Classical Heisenberg spins on the flattened diamond lattice, with J₁, J₂, J₃ and J₅

The infinite flattened diamond lattice has sites (0,0,0), (1,1,1), repeated with periods (0,0,4), (2,0,2) and (0,2,2), with metric R² = 7x² + 7y² + z². Each site has a classical unit vector S in three dimensions, and H = Σ J Sᵢ·Sⱼ, counting each pair once, with couplings labelled by symmetry class.

class | R² | example | pairs per site
1 | 15 | (0,0,0) to (1,1,1) | 2
2 | 16 | (0,0,0) to (0,0,4) | 1
3 | 23 | (0,0,0) to (−1,1,3) | 2
5 | 39 | (0,0,0) to (1,1,5) | 2

Bound the ground-state energy per site, E₀, for (J₁, J₂, J₃, J₅) = (12, −11, −10, 6), (6, 2, −3, 1), (3, 1, −2, 1) and (−3, 2, 1, 1).

Decimal bounds are rounded outwards (lower ones down, upper ones up). The field that saturates the spins is rounded up, and gaps come from the printed bounds.

The Luttinger–Tisza method relaxes |S| = 1 on every site to ⟨|S|²⟩ = 1 on average. The energy is then a quadratic form in Fourier modes, so E₀ ≥ min λ(k), where λ is the lowest eigenvalue of Λ = ½ Σ J e^(ik·r), summed over the separations r from one sublattice to another. Here k·r = ux + vy + wz, and the sublattices are those of (0,0,0) and (1,1,1). The nonzero upper entries are
Λ₁₁ = Λ₂₂ = J₂ cos 4w
Λ₁₂ = 2J₁(cos u cos v cos w − i sin u sin v sin w) + 2J₃(cos u cos v cos 3w + i sin u sin v sin 3w) + 2J₅(cos u cos v cos 5w − i sin u sin v sin 5w)

Symmetric points of the zone, with some exact eigenvalues, are:
k₁ = (0°, 0°, 0°): J₂ − 2J₁ − 2J₃ − 2J₅, 2J₁ + J₂ + 2J₃ + 2J₅
k₂ = (90°, 0°, 0°): J₂ (×2)
k₃ = (90°, 0°, 45°): −J₂ (×2)
k₄ = (45°, 45°, 45°): J₁ − J₂ − J₃ − J₅, J₃ + J₅ − J₁ − J₂
k₅ = (90°, 90°, 0°): J₂ (×2)

For (12, −11, −10, 6), in terms of each class's mean C = ⟨Sᵢ·Sⱼ⟩, the energy per site is E = 24C₁ − 11C₂ − 20C₃ + 12C₅ ≥ −67. A squared sum of the spins a, b, c, … of a cluster is never negative, and averaging it over the cluster's symmetry images constrains these means. Brackets give the classes of its pairs. Elaborate squares can do better than simple ones, but are listed only where they match the best bound from λ.
On the tetrahedron a (0,0,0), b (1,1,1), c (2,0,2), d (0,0,4) [ab, bc in class 1; ad in 2; bd in 3; ac, cd in a further class 4, with R² = 32], L₁ = ⟨|a + 2b + c − d|²⟩ = 7 + 8C₁ − 2C₂ − 4C₃ ≥ 0.
On the triangle a (0,0,0), b (1,1,1), c (0,0,4) [ab in 1; ac in 2; bc in 3], L₂ = ⟨|a + b − c|²⟩ = 3 + 2C₁ − 2C₂ − 2C₃ ≥ 0. So E + 251/6 = (13/6)L₁ + (10/3)L₂ + (14/3)(1 − C₃) + 12(1 + C₅) ≥ 0.
In floating point, λ = −27, −11, 11, −5, −11 at the symmetric points. The least found is −39.2583, at k = (90°, 90°, 19.9°). A grid of N steps along each reciprocal period misses at most B(2π/N)²/8, where B sums bounds on Λ's second derivatives in those phases. With B = 155/2, the grids N = 8, 64, 8192 (refined only where needed, in interval arithmetic) have the least λ = −38.7485, −39.2560, −39.25828, and so prove E₀ ≥ −44.8, −39.350, −39.2583, in 0.1 s.
Coplanar spins at azimuth k·r + φ on the site at r (one φ for each sublattice), with k = (90°, 90°, 19.9°), φ = (0°, −90°), all at polar angle 90° (as whenever none is given), have C = (−0.340380, 0.180519, 0.863396, −0.986286) and E ≤ −39.2581. So −39.2583 ≤ E₀ ≤ −39.2581. Relative to the size of the upper bound, the gaps were 71% (bonds), 6.6% (squares) and 0.00051% (Luttinger–Tisza, at the level of rounding). The lower bound used only ⟨|S|²⟩ = 1, so it holds for every mode. The uniform mode has eigenvalue 5, so at magnetization M, E ≥ −39.2583 + 44.2583M², and a field h ≥ 88.52, which adds −hM, saturates the spins.

For (6, 2, −3, 1), E = 12C₁ + 2C₂ − 6C₃ + 2C₅ ≥ −22.
On the parallelogram a (0,0,0), b (1,1,1), c (0,0,4), d (1,1,5) [ab, cd in 1; ac, bd in 2; bc in 3; ad in 5], ⟨|a + b + c + d|²⟩ = 4 + 4C₁ + 4C₂ + 2C₃ + 2C₅, so L₃ = 2 + 2C₁ + 2C₂ + C₃ + C₅ ≥ 0.
On the sites of L₂, ⟨|a − b + 2c|²⟩ = 6 − 2C₁ + 4C₂ − 4C₃, so L₄ = 3 − C₁ + 2C₂ − 2C₃ ≥ 0.
On (0,0,−4), (0,0,0), (1,1,1) [bc in 1; ab in 2; ac in 5], L₅ = ⟨|a + b + c|²⟩ = 3 + 2C₁ + 2C₂ + 2C₅ ≥ 0. So E + 341/23 = (29/23)L₁ + (18/23)L₃ + (20/23)L₄ + (14/23)L₅ ≥ 0.
Here λ = −6, 2, −2, −10, 2 at the symmetric points. The least found is −14.3856, at k = (0°, 0°, 54.8°). With B = 87/4, the grids N = 8, 64, 8192 have the least λ = −13.8683, −14.37777, −14.38558, and so prove E₀ ≥ −15.6, −14.404, −14.3856, in 0.1 s.
Coplanar spins with k = (0°, 0°, 54.8°), φ = (0°, 180°) have C = (−0.57643, −0.77494, 0.96316, −0.06976) and E ≤ −14.3855. So −14.3856 ≤ E₀ ≤ −14.3855. The gaps were 53% (bonds), 3.1% (squares) and 0.00070% (Luttinger–Tisza, all from the grid and rounding).

For (3, 1, −2, 1), E = 6C₁ + C₂ − 4C₃ + 2C₅ ≥ −13. Better, E + 17/2 = (1/2)L₁ + L₅ + 2(1 − C₃) ≥ 0.
Here λ = −3, 1, −1, −5, 1 at the symmetric points. The least found is −17/2, at k = (90°, 90°, 30°).
Coplanar spins with k = (90°, 90°, 30°), φ = (0°, −90°) have C = (−1/2, −1/2, 1, −1/2) and E = −17/2. So E₀ = −17/2. The gaps were 53% (bonds) and 0 (squares).

For (−3, 2, 1, 1), E = −6C₁ + 2C₂ + 2C₃ + 2C₅ ≥ −12.
On the sites of L₃, ⟨|b + d − a − c|²⟩ = 4 − 4C₁ + 4C₂ − 2C₃ − 2C₅, so L₆ = 2 − 2C₁ + 2C₂ − C₃ − C₅ ≥ 0.
On the tetrahedron a (0,0,−4), b (2,0,−2), c (0,0,0), d (1,1,1) [cd in 1; ac in 2; bd in 3; ab, bc in 4; ad in 5], L₇ = ⟨|a + b − c + 2d|²⟩ = 7 − 4C₁ − 2C₂ + 4C₃ + 4C₅ ≥ 0. So E + 19/2 = (4/3)L₆ + (5/6)L₇ + (1 + C₂) ≥ 0.
Here λ = 0, 2, −2, −7, 2 at the symmetric points. The least found is −9.3574, at k = (0°, 0°, 40.4°). With B = 103/8, the grids N = 8, 64, 8192 have the least λ = −9.0711, −9.35107, −9.3574, and so prove E₀ ≥ −10.07, −9.3666, −9.3575, in 0.1 s.
Coplanar spins with k = (0°, 0°, 40.4°), φ = (0°, 0°) have C = (0.76154, −0.94888, −0.51803, −0.92718) and E ≤ −9.3574. So −9.3575 ≤ E₀ ≤ −9.3574. The gaps were 28% (bonds), 1.5% (squares) and 0.0011% (Luttinger–Tisza, all from the grid and rounding).